A Delsarte–Yudin test of 18 mutually unbiased bases in dimension 19 as a ground state of 1/(r² + 1) on ℂP¹⁸

N = 342 pure states of a system with 19 levels act as classical particles. Unit vectors x and y have the distance r = √(1 − |⟨x,y⟩|²). The energy E sums 1/(r² + 1) over all 58311 pairs, and E₀ is its minimum. The candidate is 18 of the 20 mutually unbiased bases that are known to exist here.

Bounds are rounded outwards (lower ones down, upper ones up). Unlike other decimals, differences from a bound (also as percentages) use its printed value.

A vector is orthogonal to the 18 others of its basis, and has squared overlap 1/19 with the 323 in other bases.

With t = |⟨x,y⟩|², a pair has f(t) = 1/(2 − t). The zonal polynomials of ℂP¹⁸ are P₁ = (19t − 1)/18, P₂ = (210t² − 40t + 1)/171, P₃ = (1771t³ − 693t² + 63t − 1)/1140, … Decimals are calculated from unrounded values, and then rounded.
t | partners n | f | P₁ | P₂ | P₃
0 | 18 | 1/2 | −1/18 | 1/171 | −1/1140
1/19 | 323 | 19/37 | 0 | −21/6859 | 374/651605
So E/N = ½ Σ n f = 3235/37. The candidate's structure factors S_k = 1 + Σ n P_k are S₁ = 0, S₂ = 42/361, S₃ = 80223/68590, so it's a 1-design. Any configuration's S_k are sums of squares, and for h = Σ c_k P_k,
2E/N = 342c₀ − h(1) + Σ n (f − h) + Σ_(k≥1) c_k S_k.
A bound needs h ≤ f and c₁, c₂, … ≥ 0.

Interpolating f at its own 0, 1/19, 1/19 gives Newton coefficients 1/2, 19/74, 361/2738, and h = 14069/27380 + (2496/9583) P₁ + (20577/191660) P₂. It proves E₀/N ≥ 87.42618, and misses the candidate by (c₂S₂)/2 ≈ 0.00625.

With S₁ = 0 the 341 partners have the mean t = 17/341, so Jensen's inequality suggests a tangent nearby. At t = 1/20, f = 20/39 and f′ = 400/1521, so the tangent is h = 14840/28899 + (800/3211) P₁. The slack f − h = (400/1521)(t − 1/20)²/(2 − t) is nonnegative on [0, 1). Hence E₀/N ≥ (342c₀ − h(1))/2 = (342 × 14840/28899 − 1160/1521)/2, and
87.42932 ≤ E₀/N ≤ 87.43244.

These bounds differ by 0.00312, which is 1.7% of the 0.182 saved over random positions. Of the slack, 95.1% comes from t = 0 and 4.9% from t = 1/19.